A ring of 21 squares around 1/2 of a flux quantum

A B C D E ·
F ○ ○ ○ G ·
H I ○ ○ J K
L M N O P ·
Q R S T U ·

A flux f = 1/2 threads the hole ○, and the lettered unit squares are field-free, with Neumann walls. Bound the lowest eigenvalue λ₁ of the continuum magnetic Laplacian.

Bounds, including those on the difference between two levels, are rounded outwards (lower ones down, upper ones up). Gaps and that difference come from the printed bounds.

For an upper bound, let ψ have constant modulus, and let its phase change only across the strips from the hole to the outside: B, C, D, F and G of length 1; HI, JK, NS and OT of length 2; IMR of length 3. They cross at right angles in I, and add like resistors, to Σ1/length = 22/3, so λ₁ ≤ π²/(21×22/3) ≤ 0.0641.

From below, split ψ into its means on the squares and a remainder, which costs at least π². That gives 1/λ₁ ≤ 1/a + 1/π², where a is the lowest level of the squares' graph Laplacian, with the phase π on MN and RS. Less 0.0279, that matrix has these Gaussian pivots:

square | neighbours | diagonal | pivot
A | B F | 1.9721 | 1.972
B | A C | 1.9721 | 1.465
C | B D | 1.9721 | 1.290
D | C E | 1.9721 | 1.197
E | D G | 1.9721 | 1.136
F | A H | 1.9721 | 1.092
G | E J | 1.9721 | 1.056
H | F I L | 2.9721 | 2.026
I | H M | 1.9721 | 1.478
J | G K P | 2.9721 | 2.006
K | J | 0.9721 | 0.474
L | H M Q | 2.9721 | 2.301
M | I L N R | 3.9721 | 2.511
N | M O S | 2.9721 | 2.574
O | N P T | 2.9721 | 2.584
P | J O U | 2.9721 | 1.564
Q | L R | 1.9721 | 1.377
R | M Q S | 2.9721 | 1.325
S | N R T | 2.9721 | 1.290
T | O S U | 2.9721 | 1.255
U | P T | 1.9721 | 0.00046

All 21 are positive, so a > 0.0279 and λ₁ ≥ 0.0278. On Crouzeix–Raviart triangles of diameter h:

h | edges | Liu's bound | linear Ritz | gap/Ritz | time
1 | 142 | 0.0300 | 0.0358 | 16% | 20 ms
1/2 | 536 | 0.0314 | 0.0338 | 7.1% | 30 ms
1/4 | 2080 | 0.03210 | 0.03300 | 2.7% | 70 ms
1/8 | 8192 | 0.03236 | 0.03272 | 1.1% | 0.5 s

Given Liu's bound on a higher level, Lehmann–Goerisch with quartic elements encloses two.

f | graph bound | given | λ₁ | λ₂ | strips' bound
1/10 | 0.00159 | λ₃ ≥ 0.25 | 0.001873 to 0.001874 | 0.1652 to 0.1653 | π²/3850 ≤ 0.00257
1/5 | 0.00633 | λ₃ ≥ 0.29 | 0.007394 to 0.007395 | 0.1353 to 0.1354 | 2π²/1925 ≤ 0.0103
3/10 | 0.0137 | λ₃ ≥ 0.333 | 0.01612 to 0.01613 | 0.1080 to 0.1081 | 9π²/3850 ≤ 0.0231
2/5 | 0.0226 | λ₃ ≥ 0.375 | 0.02652 to 0.02653 | 0.08628 to 0.08629 | 8π²/1925 ≤ 0.0411
9/20 | 0.0263 | λ₃ ≥ 0.393 | 0.03078 to 0.03079 | 0.07915 to 0.07916 | 81π²/15400 ≤ 0.0520
1/2 | 0.0278 | λ₃ ≥ 0.401 | 0.03253 to 0.03254 | 0.07644 to 0.07646 | π²/154 ≤ 0.0641

At f = 1/2 they avoid crossing by 0.0439 to 0.0440, and the lower quartic state has these probabilities, in percent and uncertified:

2.0 0.8 0.1 0.3 1.1   ·
3.5   ○   ○   ○ 2.3   ·
5.6 6.3   ○   ○ 4.3 4.4
6.8 7.0 7.1 6.7 6.0   ·
7.3 7.4 7.3 7.0 6.7   ·